Three different atoms in a one-dimensional trap

Atoms A, B and C of masses 6, 1 and 4 move on a continuous line, each in a harmonic trap with ħ = ω = 1. Pairs repel by gδ(x − x′), with g(AB) = 0, g(AC) = 3 and g(BC) = 5. E is the lowest level of odd parity of the internal motion, without the centre of mass's ½.

Bounds are rounded outwards (lower ones down, upper ones up). Gaps come from the printed numbers.

In mass-scaled coordinates this is a plane oscillator, where a pair of reduced mass μ makes a δ line of strength γ = g√μ: 3√(12/5) = 4.6476 for AC and 5√(4/5) = 4.4721 for BC. Each ordering fills a wedge of angle φ, with cos²φ = (6/7) × (12/5)/6² = 2/35 (76.17°) for BAC, cos²φ = (6/7) × (4/5)/1² = 24/35 (34.10°) for ABC and cos²φ = (12/5) × (4/5)/4² = 3/25 (69.73°) for ACB. Free levels are 2, 2, 4, 4, 4, 4, 6, 6, …, and hard cores on all three pairs give 1 + 180°/76.17° in BAC, so 2 ≤ E ≤ 3.364.

In the free states with (1, 0) and (0, 1) quanta along and across AB, √π V = 4.6476 × [[2/35, 0.2321], [0.2321, 33/35]] + 4.4721 × [[24/35, −0.4642], [−0.4642, 11/35]] ≈ [[3.332, −0.997], [−0.997, 5.788]], with eigenvalues 2.978 and 6.142, so first order estimates 2 + 2.978/√π = 3.680, beyond even the hard-core value.

Weinstein weakens each line by letting it act on only n Hermite modes. With G their free resolvent, each negative eigenvalue of 1/γ + G(ε) is a level lifted above ε. Take ε = 2.47 and the mode x exp(−x²/2), which leaves 0.97 for the motion across. On one line G = Γ(−0.235)/2Γ(0.265) = −0.75263. Between lines whose directions differ by θ, √π G = Σⱼ C(2j, j) 4⁻ʲ cos²ʲ⁻¹θ (cos²θ − 2j sin²θ)/(2j + 2 − ε):
AC and BC, θ = 180° − 69.73°: −√(3/25) × [−1/0.47 − (41/50)/1.53 − (153/1000)/3.53 − 0.0232/5.53 − 0.00327/7.53 + …], so the whole series gives G = 0.52996.
On AC and BC, 1/γ + G = [[0.21517 − 0.75263, 0.52996], [0.52996, 0.22361 − 0.75263]], with eigenvalues −1.06 and −0.0033. Of two free levels under 2.47, none can stay, so E ≥ 2.47. At 2.52, [[−0.414, 0.494], [0.494, −0.406]] lifts one of two, too few.

Rayleigh–Ritz with polynomials in each wedge's polar coordinates gives upper bounds. Gaps are relative to the shift from 2, about 0.478.
n | trial functions | lower | upper | gap | time
1 | 6 | 2.47 | 2.59 | 25% | 30 ms
2 | 18 | 2.4763 | 2.4806 | 0.90% | 40 ms
4 | 60 | 2.47725 | 2.47756 | 0.065% | 40 ms
8 | 126 | 2.477449 | 2.477507 | 0.012% | 70 ms
16 | 270 | 2.477491 | 2.477504 | 0.0027% | 0.14 s
32 | 432 | 2.4775009 | 2.4775034 | 0.00052% | 0.33 s
So 2.4775009 ≤ E ≤ 2.4775034. Eight modes give 2.000 without AC (whose trial ⟨V⟩ is 0.059) and 2.000 without BC (whose trial ⟨V⟩ is 0.063).

The same methods enclose the other low levels of this symmetry.
level | free | bounds (lower at n = 8) | all cores hard
second | 2 | [3.221711, 3.221766] | 1 + 180°/69.73° ≈ 3.581 in ACB
third | 4 | [4.125444, 4.125449] | 3 + 180°/76.17° ≈ 5.363 in BAC
fourth | 4 | [4.44390, 4.44407] | 3 + 180°/69.73° ≈ 5.581 in ACB
fifth | 4 | [5.15380, 5.15402] | 1 + 360°/76.17° ≈ 5.726 in BAC
sixth | 4 | [5.409641, 5.409643] | 1 + 360°/69.73° ≈ 6.163 in ACB

Scaling all couplings:
g(AC), g(BC) | lower at n = 16 | upper
0.3, 0.5 | 2.1369636 | 2.1369638
1.5, 2.5 | 2.3785386 | 2.3785425
6, 10 | 2.545870 | 2.545897
30, 50 | 2.613322 | 2.613390